Delsarte–Yudin and Cohn–Woo three-point bounds for 31 axes on ℝP³ with the Gaussian core exp(−4r²)

N = 31 undirected axes in ℝ⁴ act as classical particles. Two at an angle θ have the distance r = sin θ. (As unit quaternions they are orientations of a rigid body, and θ is half the rotation angle.) The energy E sums exp(−4r²) over all 465 pairs, and E₀ is its minimum.

Bounds are rounded outwards (lower ones down, upper ones up). The percentages that pairs and triples leave or close come from the printed bounds, and shares of the slack are rounded so that they add up.

With t = cos²θ, a pair has f(t) = exp(4t − 4). The zonal polynomials of ℝP³ are P₁ = (4t − 1)/3, P₂ = (16t² − 12t + 1)/5, P₃ = (64t³ − 80t² + 24t − 1)/7, P₄ = (256t⁴ − 448t³ + 240t² − 40t + 1)/9, … By the addition theorem, each structure factor S_k = 1 + (2/31) Σ_pairs P_k(t) is a sum of squares. For h = Σ c_k P_k,
E = 480.5 c₀ − 15.5 h(1) + Σ_pairs (f − h) + 15.5 Σ_(k≥1) c_k S_k,
so E₀ ≥ 480.5 c₀ − 15.5 h(1) if h ≤ f and c₁, c₂, … ≥ 0.

Where should h touch f? The uniform moments are ⟨t^j⟩ = 1/4, 1/8, 5/64, 7/128, … If S₁ to S_m vanished, a particle's 30 partners would have Σ t^j = 31⟨t^j⟩ − 1 = 27/4, 23/8, 91/64, 89/128, … up to j = m. Rule m, the Gauss or Radau quadrature for these sums, puts w partners at each root t of a polynomial. As f's derivatives are nonnegative, its Hermite interpolant there is an h ≤ f. Each has c_k ≥ 0, and proves E₀ ≥ 15.5 Σ w f. The last column is the rule's own 1 + Σ w P_(m+1)(t), which no real configuration can make negative. All entries are calculated from the unrounded t and w.
m | polynomial | t (w) | f(t) | lower bound | S_(m+1)
1 | 40t − 9 | 9/40 (30) | 0.04505 | 20.94 | −4.3
2 | t(54t − 23) | 0 (14.15), 0.426 (15.85) | 0.01832, 0.1006 | 28.73 | −1.8
3 | 336t² − 192t + 11 | 0.065 (19.12), 0.507 (10.88) | 0.02372, 0.1391 | 30.486 | 0.66
At m = 4, the rule has a root outside (0, 1). Rule 3 has S₅ = 3.8, S₆ = −1.3, S₇ = 1.2, S₈ = 1.2, S₉ = 1.5. Imposing S_k ≥ 0 up to k = 16 gives 30.555.

For an explicit h of degree 3, round the nodes to 0.05, 0.05, 0.5, 0.5 (doubled where h is tangent). Calculated unrounded and shown to 5 decimals, f's divided differences are
order 0: 0.02237, 0.02237, 0.13534, 0.13534
order 1: 0.08948, 0.25103, 0.54134
order 2: 0.359, 0.64513
order 3: 0.63585
h = 0.02237 + 0.08948(t − 0.05) + 0.359(t − 0.05)² + 0.63585(t − 0.05)²(t − 0.5)
= 0.018 + 0.08697t − 0.02251t² + 0.63585t³
= 0.0866 + 0.32081 P₁ + 0.24134 P₂ + 0.06955 P₃.
Here f − h = (t − 0.05)²(t − 0.5)² f⁽⁴⁾(ξ)/24 ≥ 0, h(1) = 0.7183 and E₀ ≥ 30.47.

Could real particles follow rule 3? Call its shells A, B. The polynomials ℓ_a = Σ ℓ_ak P_k that are 1 on shell a and 0 on the others are 0.5808 − 1.6959 P₁, 0.4192 + 1.6959 P₁. Sums of their products would be uniform averages, so a pair in shell c, at t, would carry 31 Σ ℓ_ak ℓ_bk P_k(t)/n_k − ℓ_a(1)δ_bc − ℓ_b(1)δ_ac triangles with the other sides a and b, where n_k = 1, 9 counts harmonics. The table uses the unrounded t and ℓ.
ab on c | Gram determinant (best signs) | count
AA on A | 0.839 | 10.237
AB on A | 0.456 | 7.882
BB on A | 0.179 | 3
AA on B | 0.456 | 13.848
AB on B | 0.179 | 5.271
BB on B | 0.201 | 4.611
The counts aren't all integers.

For three distinct particles x, y, z let u = x·y, v = x·z, p = y·z − uv and q = (1 − u²)(1 − v²). The zonal polynomials of the azimuths about x become Q₀ = 1, Q₁ = p, Q₂ = (3p² − q)/2, Q₃ = (5p³ − 3pq)/2, Q₄ = (35p⁴ − 30p²q + 3q²)/8, Q₅ = (63p⁵ − 70p³q + 15pq²)/8, … Averaged over triples, for i, j of the parity of k, M_k[i, j] = 29⟨u^i v^j Q_k⟩ + ⟨u^(i+j) (1 − u²)^k⟩ is positive semidefinite, by the same addition theorem, and the Gram determinant requires q ≥ p². A semidefinite program adds this up to total degree D, and interval arithmetic verifies its bound.
D | moments | nearest shells t (w) with w > 0.06, uncertified | lower bound | seconds
12 | 33 | 0.01 (6.8), 0.11 (12.9), 0.52 (10.3) | no gain | 0.3
16 | 63 | 0.01 (5.1), 0.09 (13.5), 0.2 (1.1), 0.52 (10.2) | 30.561 | 0.5
20 | 107 | 0.01 (5.5), 0.07 (8.9), 0.14 (5.2), 0.51 (10.4) | 30.601 | 2.6
24 | 168 | …, 0.04 (6.4), 0.12 (9.5), 0.36 (0.9), 0.51 (8.5), 0.58 (1.1) | 30.613 | 16
At D = 20 and 24 the partners aren't all resolved into sharp shells. Each t is a group's mean, and the rms spread about the means is 0.04 and 0.02.

The best of 1000 numerical descents has, numerically, 17 kinds of site, with t from 0 to 0.614. Its verified energy gives 30.613 ≤ E₀ ≤ 30.718. Random positions average 43.36, so the correlation energy (the amount that the upper bound saves) is 12.64. Pairs alone leave 1.3% of the correlation energy. Triples close 0% of that at D = 12, 3.7% at D = 16, 28.2% at D = 20 and 35.6% at D = 24, leaving 0.83%.

At D = 20 the gain over pairs (uncertified) falls to 86% without M₀, 32% without M₁, 21% without M₂, 5% without M₃, 55% without M₄ and 55% without M₅. It stays above 95% without q ≥ p². These tests don't cover the other constraints. At D = 24, S₁ to S₇ are 0.00024, 0.00074, 0.0022, 1.0, 2.7, 0.15, 0.22 in the relaxed optimum and 0.00035, 0.0016, 0.015, 1.2, 2.3, 0.22, 0.67 in the trial. On the trial, the certificate's slack comes from M₆ (21%), M₄ (19%), M₅ (15%), M₃ (12%), penalized triangles (11%), M₀ (7%), M₂ (6%), M₁ (6%) and smaller terms (3%).